Grand potential of free fermions on the bilayer triangular lattice with two types of bond at T = 1

The infinite bilayer triangular lattice has sites A and B in each cell (r₁,r₂). With a bare letter meaning cell 0, the bonds of type 1 are the translates of A–A(1,0), A–A(0,1), A–A(1,−1) and A–B; those of type 2 are the translates of B–B(1,0), B–B(0,1) and B–B(1,−1). Spinless fermions hop with the one-particle matrix h, whose elements are −2 on type 1 and −1 on type 2, with site energies 1 measured from the chemical potential. With Boltzmann's constant 1, bound W = 1/2 − T ln 2 − Ω, where Ω is the grand potential per site.

Bounds are rounded outwards (lower ones down, upper ones up), and the gaps between them come from the printed numbers.

Over h's eigenvalues ε, Ω = ⟨ε⟩/2 − T⟨ln 2cosh(ε/2T)⟩. So W is the mean of g(x) = ln cosh((1/2)√x) over the spectrum of x = h². As a sum of T ln(1 + x/ν²) over Matsubara frequencies ν, g has derivatives of alternating sign. The absolute entries of h map the site weights (2, 1) to (28, 11), at most 14 times as much, so x ≤ 196.

Summing the squares in a row of hᵏ gives the diagonal of h²ᵏ.
At A, h²: 7×2² + 1² = 29; h⁴: 29² + 6×8² + 6×6² + 13×4² = 1649; h⁶: 6×122² + 98² + 6×36² + 6×28² + 18×24² + 6×14² + 11² + 6×10² + 6×8² = 124037; h⁸: 1649² + 6×760² + 6×576² + 6×444² + 6×422² + 18×160² + 6×124² + 6×96² + 12×90² + 6×68² + 12×64² + 6×30² + 7×16² = 11216417.
At B, h²: 2² + 7×1² = 11; h⁴: 11² + 6×6² + 4² + 6×2² + 6×1² = 383; h⁶: 98² + 12×28² + 19² + 6×14² + 6×10² + 18×3² + 6×1² = 21317; h⁸: 6×422² + 383² + 12×124² + 12×90² + 6×68² + 6×60² + 6×32² + 6×30² + 16² + 6×8² + 6×6² + 24×4² + 6×1² = 1559039.

For k = 0, 1, …, the moments mₖ = ⟨xᵏ⟩ begin 1, 20, 1016, 72677, 6387728, 639869405, 69387114689, 7892222772692. The means of (196 − x)xᵏ begin 176, 2904, 126459, 7856964, 612125283, 56027288691.

A Gauss, Radau or Lobatto rule replaces the spectrum by a few weighted nodes with the same moments up to order K, fixing none, one or both ends of x's range as nodes. The others are the roots of a polynomial that is orthogonal under the weight which vanishes at those ends. The rule integrates a Hermite interpolant of g, whose remainder has one sign, so rules with a node at 0 give lower bounds and the others upper bounds.
K = 1: Lobatto gives (44/49) g(0) + (5/49) g(196), so W ≥ 0.643.
   Gauss gives g(20), so W ≤ 1.555.
K = 2: Radau gives (77/127) g(0) + (50/127) g(254/5), so W ≥ 1.130.
   Radau gives (352/359) g(33/2) + (7/359) g(196) ≈ 1.329 + 0.123, so W ≤ 1.452.
K = 3: Lobatto gives 0.5577 g(0) + 0.4374 g(43.55) + 0.004855 g(196) ≈ 0 + 1.1407 + 0.0306, so W ≥ 1.171.
   Gauss, from the roots of 616x² − 52357x + 421284, gives 0.8358 g(8.999) + 0.1642 g(76.00) ≈ 0.715 + 0.602, so W ≤ 1.317.
K = 4: Radau, from the roots of 140428x² − 17971576x + 402661773, gives 0.4617 g(0) + 0.47534 g(28.958) + 0.06297 g(99.02) ≈ 0 + 0.9517 + 0.2697, so W ≥ 1.221.
   Radau, from the roots of x² − 73.468x + 493.70, gives 0.7897 g(7.482) + 0.20866 g(65.986) + 0.001646 g(196) ≈ 0.5823 + 0.7029 + 0.0104, so W ≤ 1.296.

Gaps are relative to the last row's midpoint, W ≈ 1.25, and some odd K are skipped.
K | W ≥ | W ≤ | gap/W
5 | 1.229 | 1.267 | 3.0%
6 | 1.245 | 1.263 | 1.4%
7 | 1.2477 | 1.2572 | 0.76%
8 | 1.2514 | 1.2563 | 0.39%
10 | 1.2529 | 1.2544 | 0.12%
12 | 1.25338 | 1.25380 | 0.034%
14 | 1.25351 | 1.25364 | 0.010%
16 | 1.253543 | 1.253582 | 0.0031%
18 | 1.253554 | 1.253567 | 0.0010%
20 | 1.2535580 | 1.2535617 | 0.00030%
These rules and 20 exact moments took 0.2 s. The high-temperature series begins 5/2 − 127/24 + 72677/2880 − 6786961/40320 ≈ −145.9, with growing terms. At K = 8, knowing only x ≤ 392 gives W ≤ 1.2568, and having no ceiling W ≤ 1.2572, which multiply the gap by 1.1 and 1.2.

The derivatives of ½√x tanh(√x/2T) and of √x alternate too. At K = 20, the first gives the energy −1.185573 ≤ ⟨H − μN⟩ ≤ −1.185530 per site, hence for the entropy s = (⟨H − μN⟩ − Ω)/T, 0.261132 ≤ s ≤ 0.261179. The second gives −1.324 ≤ Ω ≤ −1.297 at T = 0.